Ground-state bootstrap of a soft mode with two components

On the whole of ℝ², with ħ = 1, H = ½(p_x² + p_y²) + V and
  V = −0.5(x² + y²) + 0.5(x² + y²)² + x²y² − 3(x + y).
Bound the ground energy E₀ on both sides.

Bounds, including derived ones, are rounded outwards (lower ones down, upper ones up). Widths and growth factors come from the printed numbers, and keep two significant digits.

Expanded, V = 0.5x⁴ + 2x²y² + 0.5y⁴ − 0.5x² − 0.5y² − 3x − 3y. The ground state is invariant under (x, y) → (y, x). The partial derivatives of V are
  V_x = 2x³ + 4xy² − x − 3
  V_y = 4x²y + 2y³ − y − 3
Stationarity, ⟨[H, O]⟩ = 0, gives
  O = xp_x: ⟨p_x²⟩ = 2⟨x⁴⟩ + 4⟨x²y²⟩ − ⟨x²⟩ − 3⟨x⟩
  O = p_x: 2⟨x³⟩ + 4⟨xy²⟩ − ⟨x⟩ − 3 = 0
So E₀ = ⟨ε⟩, with ε = 1.5x⁴ + 6x²y² + 1.5y⁴ − x² − y² − 4.5x − 4.5y.

Every state has ⟨O†O⟩ ≥ 0, and the ground state also has ⟨O†[H, O]⟩ ≥ 0, as O cannot lower its energy. For O = ∂_x + W, with a polynomial W, these are ⟨P⟩ ≥ 0 and ⟨N⟩ ≥ 0, where
  P = xV_x + W² − W_x, N = ½V_xx − 2WV_x + 0.5|∇W|², and likewise in the other variables.

From below:
  O = ∂_x − 1.7 + 1.1x − 0.1y + 0.47x² + 0.47xy + 0.47y²: P₁ = 2.2209x⁴ + 0.4418x³y + 4.6627x²y² + 0.4418xy³ + 0.2209y⁴ + 1.034x³ + 0.94x²y + 0.94xy² − 0.094y³ − 1.388x² − 1.818xy − 1.588y² − 7.68x − 0.13y + 1.79
  O = ∂_y − 1.7 − 0.1x + 1.1y + 0.47x² + 0.47xy + 0.47y²: P₂ = 0.2209x⁴ + 0.4418x³y + 4.6627x²y² + 0.4418xy³ + 2.2209y⁴ − 0.094x³ + 0.94x²y + 0.94xy² + 1.034y³ − 1.588x² − 1.818xy − 1.388y² − 0.13x − 7.68y + 1.79
  ε − 0.5P₁ − 0.5P₂ = 0.2791x⁴ − 0.4418x³y + 1.3373x²y² − 0.4418xy³ + 0.2791y⁴ − 0.47x³ − 0.94x²y − 0.94xy² − 0.47y³ + 0.488x² + 1.818xy + 0.488y² − 0.595x − 0.595y − 1.79
This equals −2.114 + vᵀGv, where the positive pivots of G's Gaussian elimination show that it is a sum of squares:
  v = (y², xy, x², y, x, 1), G = [0.2791, −0.2209, 0.252, −0.235, −0.187, −0.0292; −0.2209, 0.8333, −0.2209, −0.283, −0.283, 0.45; 0.252, −0.2209, 0.2791, −0.187, −0.235, −0.0292; −0.235, −0.283, −0.187, 0.5464, 0.459, −0.2975; −0.187, −0.283, −0.235, 0.459, 0.5464, −0.2975; −0.0292, 0.45, −0.0292, −0.2975, −0.2975, 0.324], pivots ≈ 0.28, 0.66, 0.051, 0.013, 0.0043, 0.0059
Hence E₀ ≥ −2.114.

From above:
  O = ∂_x + 2.8x + 0.4y: N₃ = −11.2x⁴ − 1.6x³y − 22.4x²y² − 3.2xy³ + 8.6x² + 0.8xy + 2y² + 16.8x + 2.4y + 3.5
  O = ∂_y + 0.4x + 2.8y: N₄ = −3.2x³y − 22.4x²y² − 1.6xy³ − 11.2y⁴ + 2x² + 0.8xy + 8.6y² + 2.4x + 16.8y + 3.5
  −ε − 0.2N₃ − 0.2N₄ − 0.6V_x − 0.6V_y = 0.74x⁴ + 0.96x³y + 2.96x²y² + 0.96xy³ + 0.74y⁴ − 1.2x³ − 2.4x²y − 2.4xy² − 1.2y³ − 1.12x² − 0.32xy − 1.12y² + 1.26x + 1.26y + 2.2
This equals 1 + vᵀGv:
  v = (y², xy, x², y, x, 1), G = [0.74, 0.48, 0.685, −0.6, −0.503, −0.874; 0.48, 1.59, 0.48, −0.697, −0.697, −0.613; 0.685, 0.48, 0.74, −0.503, −0.6, −0.874; −0.6, −0.697, −0.503, 0.628, 0.453, 0.63; −0.503, −0.697, −0.6, 0.453, 0.628, 0.63; −0.874, −0.613, −0.874, 0.63, 0.63, 1.2], pivots ≈ 0.74, 1.3, 0.10, 0.032, 0.0074, 0.035
Hence E₀ ≤ −1.

Give weight 1 to x and y and weight 2 to each momentum. Both conditions, for all O up to a total weight, and stationarity, for products of two such O, form a semidefinite program in the moments. Its least and greatest ⟨H⟩ bound E₀, and its duals are checked exactly. The width between the bounds is relative to the zero-point energy, E₀ − min V ≈ 2.34.

constraints | free moments | lower | upper | width | seconds
⟨V⟩ with position moments only | 8 | −4.2588 | none | — | 0.02
weight 2, without ⟨O†[H, O]⟩ ≥ 0 | 7 | −2.10 | none | — | 0.02
weight 2 (8 operators) | 10 | −2.10 | −1.47 | 0.27 | 0.03
weight 3 (16 operators) | 20 | −1.9244 | −1.903 | 0.0091 | 0.05
weight 4 (30 operators) | 30 | −1.922031 | −1.92175 | 1.2×10⁻⁴ | 0.1
weight 5 (50 operators) | 48 | −1.92201225 | −1.92201196 | 1.2×10⁻⁷ | 0.7

Trial states give E₀ ≤ −1.77 (Hartree product) and E₀ ≤ −1.92201222 (44 oscillator states a variable). The bootstrap's upper bound passes the first at weight 3.

With constraints left out at weight 4, each bound's distance from the opposite end of the best interval, [−1.92201225, −1.92201222], grows by the factor in brackets:

restriction | lower | upper
momenta appear in no product | −1.9278 (×310) | −1.51 (×1600)
no O above weight 2 mixes variables | −1.9297 (×410) | −1.898 (×92)
⟨O†O⟩ only without momenta | −2.04 (×6300) | −1.904 (×69)
⟨O†[H, O]⟩ ≥ 0 only to weight 3, stationarity kept | −1.9242 (×120) | −1.905 (×65)
⟨O†O⟩ only to weight 3 | −1.9232 (×63) | −1.9177 (×16)

The same constraints bound other means. The further columns are uncertified.

mean of | certified at weight 4 | a loose optimum at weight 2, without ⟨O†[H, O]⟩ ≥ 0 | Hartree product state
x | [0.74377, 0.74383] | 0.73 | 0.72
x² | [0.78755, 0.78777] | 0.82 | 0.73
xy | [0.48107, 0.48140] | 0.41 | 0.52
x⁴ | [1.20291, 1.20384] | 1.36 | 1.00
p_x² | [1.21254, 1.21281] | 1.08 | 1.23

The covariance of x and y is in [−0.07222, −0.07179], so they are anticorrelated. The variance of x is at least 0.234, so the dipole sum rule makes its polarizability at least 4 × 0.234² ≥ 0.219. The harmonic approximation min V + ½Σω, with min V ≈ −4.259 and ω ≈ 0.70, 3.52, gives −2.149, which is provably too low.